Ground-state bootstrap of a double well coupled to three harmonic modes

On the whole of ℝ⁴, with ħ = 1, H = ½(p_x² + p_y² + p_z² + p_w²) + V and
  V = 0.25(x² − 1)² + 3(y − x)² + (z − x)² + 2(w − x²)².
Bound the ground energy E₀ on both sides.

Bounds, including derived ones, are rounded outwards (lower ones down, upper ones up). Widths and growth factors come from the printed numbers, and keep two significant digits.

Expanded, V = 2.25x⁴ − 4x²w + 3.5x² − 6xy − 2xz + 3y² + z² + 2w² + 0.25. The ground state is invariant under (x, y, z) → (−x, −y, −z). The partial derivatives of V are
  V_x = 9x³ − 8xw + 7x − 6y − 2z
  V_y = −6x + 6y
  V_z = −2x + 2z
  V_w = −4x² + 4w
Stationarity, ⟨[H, O]⟩ = 0, gives
  O = xp_x: ⟨p_x²⟩ = 9⟨x⁴⟩ − 8⟨x²w⟩ + 7⟨x²⟩ − 6⟨xy⟩ − 2⟨xz⟩
  O = yp_y: ⟨p_y²⟩ = −6⟨xy⟩ + 6⟨y²⟩
  O = zp_z: ⟨p_z²⟩ = −2⟨xz⟩ + 2⟨z²⟩
  O = wp_w: ⟨p_w²⟩ = −4⟨x²w⟩ + 4⟨w²⟩
  O = p_w: −4⟨x²⟩ + 4⟨w⟩ = 0
  O = xp_y − yp_x: −9⟨x³y⟩ + 8⟨xyw⟩ − 6⟨x²⟩ − ⟨xy⟩ + 6⟨y²⟩ + 2⟨yz⟩ = 0
So E₀ = ⟨ε⟩, with ε = 6.75x⁴ − 10x²w + 7x² − 12xy − 4xz + 6y² + 2z² + 4w² + 0.25.

Every state has ⟨O†O⟩ ≥ 0, and the ground state also has ⟨O†[H, O]⟩ ≥ 0, as O cannot lower its energy. For O = ∂_x + W, with a polynomial W, these are ⟨P⟩ ≥ 0 and ⟨N⟩ ≥ 0, where
  P = xV_x + W² − W_x, N = ½V_xx − 2WV_x + 0.5|∇W|², and likewise in the other variables.

From below:
  O = ∂_x + 2.3x − 1.5y − 0.7z: P₁ = 9x⁴ − 8x²w + 12.29x² − 12.9xy − 5.22xz + 2.25y² + 2.1yz + 0.49z² − 2.3
  O = ∂_y − 1.5x + 1.9y − 0.3z: P₂ = 2.25x² − 11.7xy + 0.9xz + 9.61y² − 1.14yz + 0.09z² − 1.9
  O = ∂_z − 0.7x − 0.3y + 1.2z: P₃ = 0.49x² + 0.42xy − 3.68xz + 0.09y² − 0.72yz + 3.44z² − 1.2
  O = ∂_w + 2w − 2x²: P₄ = 4x⁴ − 12x²w + 8w² − 2
  ε − 0.501P₁ − 0.496P₂ − 0.469P₃ − 0.499P₄ − 0.003V_w = 0.245x⁴ − 0.004x²w − 0.4911x² + 0.06912xy − 0.10526xz + 0.06398y² − 0.14898yz + 0.09651z² + 0.008w² − 0.012w + 3.9055
This equals 3.6 + Σ vᵀGv, where the positive pivots of G's Gaussian elimination show that it is a sum of squares:
  v = (w, x², 1), G = [0.008, −0.002, −0.006; −0.002, 0.245, −0.26555; −0.006, −0.26555, 0.3055], pivots ≈ 0.0080, 0.24, 0.0093
  v = (z, y, x), G = [0.09651, −0.07449, −0.05263; −0.07449, 0.06398, 0.03456; −0.05263, 0.03456, 0.04], pivots ≈ 0.097, 0.0065, 0.0056
Hence E₀ ≥ 3.6.

Give weight 1 to x and weight 2 to y, z, w and each momentum. Both conditions, for all O up to a total weight, and stationarity, for products of two such O, form a semidefinite program in the moments. Its least and greatest ⟨H⟩ bound E₀, and its duals are checked exactly. The width between the bounds is relative to the zero-point energy, E₀ − min V ≈ 4.19.

constraints | free moments | lower | upper | width | seconds
⟨V⟩ with position moments only | 10 | 0 | none | — | 0.01
weight 2, without ⟨O†[H, O]⟩ ≥ 0 | 8 | 3.68 | none | — | 0.02
weight 2 (10 operators) | 8 | 3.68 | 5.34 | 0.40 | 0.04
weight 3 (18 operators) | 24 | 4.179 | 4.30 | 0.029 | 0.07
weight 4 (54 operators) | 66 | 4.189700 | 4.189863 | 3.9×10⁻⁵ | 1
weight 5 (90 operators) | 176 | 4.1897625 | 4.18976576 | 7.8×10⁻⁷ | 8

Trial states give E₀ ≤ 4.64 (Hartree product) and E₀ ≤ 4.1897650 (20 oscillator states a variable). The bootstrap's upper bound passes the first at weight 3.

With constraints left out at weight 4, each bound's distance from the opposite end of the best interval, [4.1897625, 4.1897650], grows by the factor in brackets:

restriction | lower | upper
no O above weight 2 mixes variables | 4.135 (×840) | 4.48 (×2900)
⟨O†O⟩ only without momenta | 3.71 (×7400) | 4.1912 (×14)
⟨O†[H, O]⟩ ≥ 0 only to weight 3, stationarity kept | 4.1808 (×140) | 4.284 (×940)
⟨O†O⟩ only to weight 3 | 4.1886 (×18) | 4.1911 (×13)
no O of weight 4 acts on w | 4.18900 (×12) | 4.1932 (×34)

The same constraints bound other means. The further columns are uncertified.

mean of | certified at weight 4 | a loose optimum at weight 2, without ⟨O†[H, O]⟩ ≥ 0 | Hartree product state
w | [0.30808, 0.30851] | 1.09 | 0.16
x² | [0.30808, 0.30851] | 1.09 | 0.16
y² | [0.38205, 0.38244] | 1.13 | 0.20
z² | [0.49433, 0.49468] | 1.21 | 0.35
w² | [0.39417, 0.39428] | 1.43 | 0.28
xy | [0.20667, 0.20708] | 0.96 | 0 within 10⁻⁴
z²w² | [0.23596, 0.23623] | not fixed | 0.097
y²w² | [0.20317, 0.20348] | not fixed | 0.056
x⁴ | [0.25247, 0.25259] | 1.18 | 0.073

The covariance of x and y is in [0.20667, 0.20708], so they are correlated. O = 0.76x + 0.86y + z + 0.46xw − 0.12x³ has zero mean, ⟨O[H, O]⟩ ≤ 1.2462 and ⟨O²⟩ ≥ 1.9695, so E₁ − E₀ ≤ 0.633 (diagonalization gives 0.617). The variance of z is at least 0.494, so the dipole sum rule makes its polarizability at least 4 × 0.494² ≥ 0.976.